Bounds from closed walks for the mass-imbalanced Hubbard model on the body-centred cubic lattice at n = 1

Spin-½ electrons move on an infinite three-dimensional lattice. The bond vectors, in the lattice basis, are (1,0,0), (0,1,0), (0,0,1), (1,1,1). Each site has eight bonds.

  H = Σ_bonds [−t↑ T↑_ij − t↓ T↓_ij] + Σ_sites U d_i,

with T↑_ij = c†_i↑ c_j↑ + h.c., T↓_ij = c†_i↓ c_j↓ + h.c., n_i = n_i↑ + n_i↓ and d_i = n_i↑ n_i↓. Here t↑ = 1, t↓ = 0.2 and U = 4. There is n = 1 electron per site, with any magnetization, and e is the ground-state energy per site. What do closed walks prove about e and ⟨d⟩?

Bounds are rounded outwards (lower ones down, upper ones up). Gaps come from the printed bounds, as does the percentage after “at least”, which is rounded down.

The Langer–Mattis bound. The lattice is bipartite, so averaging over particle–hole conjugation makes every ⟨n_iσ⟩ = ½. Then b_iσ = (2n_i,−σ − 1)c_iσ has {b, b†} = 1 and ⟨{c, b†}⟩ = 0, so c and b obey Pauli's principle as two orbitals would. Since d = (c†b + b†c)/4 + n_σ/2, H is quadratic in them apart from U/4 per site, and a level ε of the spin-up hopping matrix gives the block [[ε, 5/6], [5/6, 0]] for spin up and 0.2 times that for spin down, with U shared in the ratio of the hoppings. Filling the negative levels gives
  e ≥ 1 − avg √(0.36ε² + 1),
where avg is the mean over that matrix's spectrum. Freezing the down spins on either sublattice, with equal probability, puts the up spins in a staggered potential ±2, so
  e ≤ 1 − avg √(0.25ε² + 1).

The band is ε = −2 cos k₁ − 2 cos k₂ − 2 cos k₃ − 2 cos(k₁ + k₂ + k₃). Let w count the walks of j steps to each site. Then Σw², averaged over the start, is M_2j = avg ε^2j.
  From the origin, by j:
    1: 1 on (−1,−1,−1), (−1,0,0), (0,−1,0), (0,0,−1), (0,0,1), (0,1,0), (1,0,0), (1,1,1). Σw² = 8.
    2: 8 on (0,0,0); 4 on 6 sites; 2 on 12 sites; 1 on 8 sites. Σw² = 216.
    3: 27 on 8 sites; 9 on 24 sites; 3 on 24 sites; 1 on 8 sites. Σw² = 8000.
    4: 216 on (0,0,0); 144 on 6 sites; 96 on 12 sites; 64 on 8 sites; 36 on 6 sites; 24 on 24 sites; 16 on 24 sites; 6 on 12 sites; 4 on 24 sites; 1 on 8 sites. Σw² = 343000.
    5: 1000 on 8 sites; 500 on 24 sites; 250 on 24 sites; 125 on 8 sites; 100 on 24 sites; 50 on 48 sites; 25 on 24 sites; 10 on 24 sites; 5 on 24 sites; 1 on 8 sites. Σw² = 16003008.
    6: 8000 on (0,0,0); 6000 on 6 sites; 4500 on 12 sites; 3375 on 8 sites; 2400 on 6 sites; 1800 on 24 sites; 1350 on 24 sites; 720 on 12 sites; 540 on 24 sites; 400 on 6 sites; 300 on 24 sites; 225 on 24 sites; 216 on 8 sites; 120 on 24 sites; 90 on 48 sites; 36 on 24 sites; 20 on 12 sites; 15 on 24 sites; 6 on 24 sites; 1 on 8 sites. Σw² = 788889024.
So M_2 = 8, M_4 = 216, M_6 = 8000, M_8 = 343000, M_10 = 16003008 and M_12 = 788889024.

In x = ε², the square root has negative even derivatives and positive odd ones. So Gauss's quadrature overestimates its mean, and Radau's, with an extra node at x = 0, underestimates it.
  One Gauss node, at M_2: e ≥ 1 − √(0.36 × 8 + 1) ≥ −0.9698.
  One Radau node, at M_4/M_2 = 27 with weight M_2²/M_4 = 8/27: 1 − (19/27) × 1 − (8/27)√(0.25 × 27 + 1) gives e ≤ −0.5285.
More nodes are zeros of the orthogonal polynomials P_(j+1) = εP_j − a_j P_(j−1), with a_j = 8, 19, 271/19, 89161/5149, ≈15.008, ≈16.834. Numbers marked ≈ are rounded from exact fractions, which the later steps use. An equation with ≈ has rounded coefficients, and the nodes solve the exact one. Each sum is of weight × square root, and its bound is certified from unrounded values.
  Gauss, to M_6: 19x² − 784x + 2168 = 0 at 2.98061 and 38.28255; 0.85782 × 1.43980 + 0.14218 × 3.84470 ≈ 1.78173, so e ≥ −0.7818.
  Radau, to M_8: 271x² − 15875x + 157625 = 0 at 12.66912 and 45.91021; 0.56565 × 1.00000 + 0.35922 × 2.04139 + 0.07513 × 3.53236 ≈ 1.56434, so e ≤ −0.5643.
  Gauss, to M_10: x³ − 73.588x² + 1200.9x − 1712.5 ≈ 0 at 1.57469, 21.55197 and 50.46094; 0.74485 × 1.25175 + 0.20921 × 2.95951 + 0.04594 × 4.37789 ≈ 1.75265, so e ≥ −0.7527.
  Radau, to M_12: x³ − 90.422x² + 2187.1x − 11504 ≈ 0 at 7.26891, 29.49501 and 53.65806; 0.48145 × 1.00000 + 0.36027 × 1.67846 + 0.12878 × 2.89374 + 0.02950 × 3.79665 ≈ 1.57081, so e ≤ −0.5708.
Walks of 16 steps give −0.7458 ≤ e ≤ −0.5723, and of 24 steps give −0.7433 ≤ e ≤ −0.5727, and of 32 steps give −0.7431 ≤ e ≤ −0.5728, in 0.2 s. By Radau's rule the lower formula is at most −0.7429.

Anderson's bound instead spreads one cell of H − μN over equivalent terms of an operator h on the sites 000 001 011 101 111 112, numbered from 1, and takes its lowest level over all particle numbers. Sites are named by position, so 100 is the site at (1,0,0). The best weights, at μ = 2, round to
  h = −0.8(T↓_12 + T↓_15 + T↓_23 + T↓_24 + T↓_26 + T↓_35 + T↓_45 + T↓_56)/8 − 4(T↑_12 + T↑_15 + T↑_23 + T↑_24 + T↑_26 + T↑_35 + T↑_45 + T↑_56)/8 + 4(d_2 + d_5)/2 − 2(n_2 + n_5)/2.
With 0, 1, 2, … electrons the lowest levels are about 0.00, −2.00, −3.00, −3.155, −3.155, −3.155, −3.155, −3.155, −3.155, −3.155, −3.00, −2.00, 0.00. The proved minimum gives e ≥ −3.1551 + 2 = −1.1551.
Below, U varies, and the best bounds' gap is relative to |upper bound|. The upper bound is the better of the frozen state and a staggered Fermi sea.
U | Langer–Mattis | cluster | upper bound | gap
1 | −1.0617 | −1.5265 | −0.9892 | 7.3%
2 | −0.9272 | −1.3835 | −0.8025 | 16%
4 | −0.7431 | −1.1551 | −0.5728 | 30%
8 | −0.5247 | −0.8437 | −0.3893 | 35%
16 | −0.3200 | −0.5175 | −0.2291 | 40%
The cluster is better in no row. At large U the two formulas tend to −5.76/|U| and −4/|U|.

At U = 4, a Hartree–Fock state in a doubled cell (local spins up to 0.42, hardly any net spin, densities that differ by up to 0.21 on equivalent sites) improves the upper bound to −0.6206, so at least 28% of the gap between the two 32-step bounds lies on the upper side. Thus −0.7431 ≤ e ≤ −0.6206. The lower bound comes from walks of 32 steps, by a separate certificate that is not shown. Since e is concave in U with slope ⟨d⟩, the chord to U = 16 gives ⟨d⟩ ≥ (−0.3200 + 0.6206)/12 ≥ 0.025, and that to U = 1 gives ⟨d⟩ ≤ (−0.6206 + 1.0617)/3 ≤ 0.148. Uncertified, the lower formula's slope is 0.075, and the best trial state has 0.078.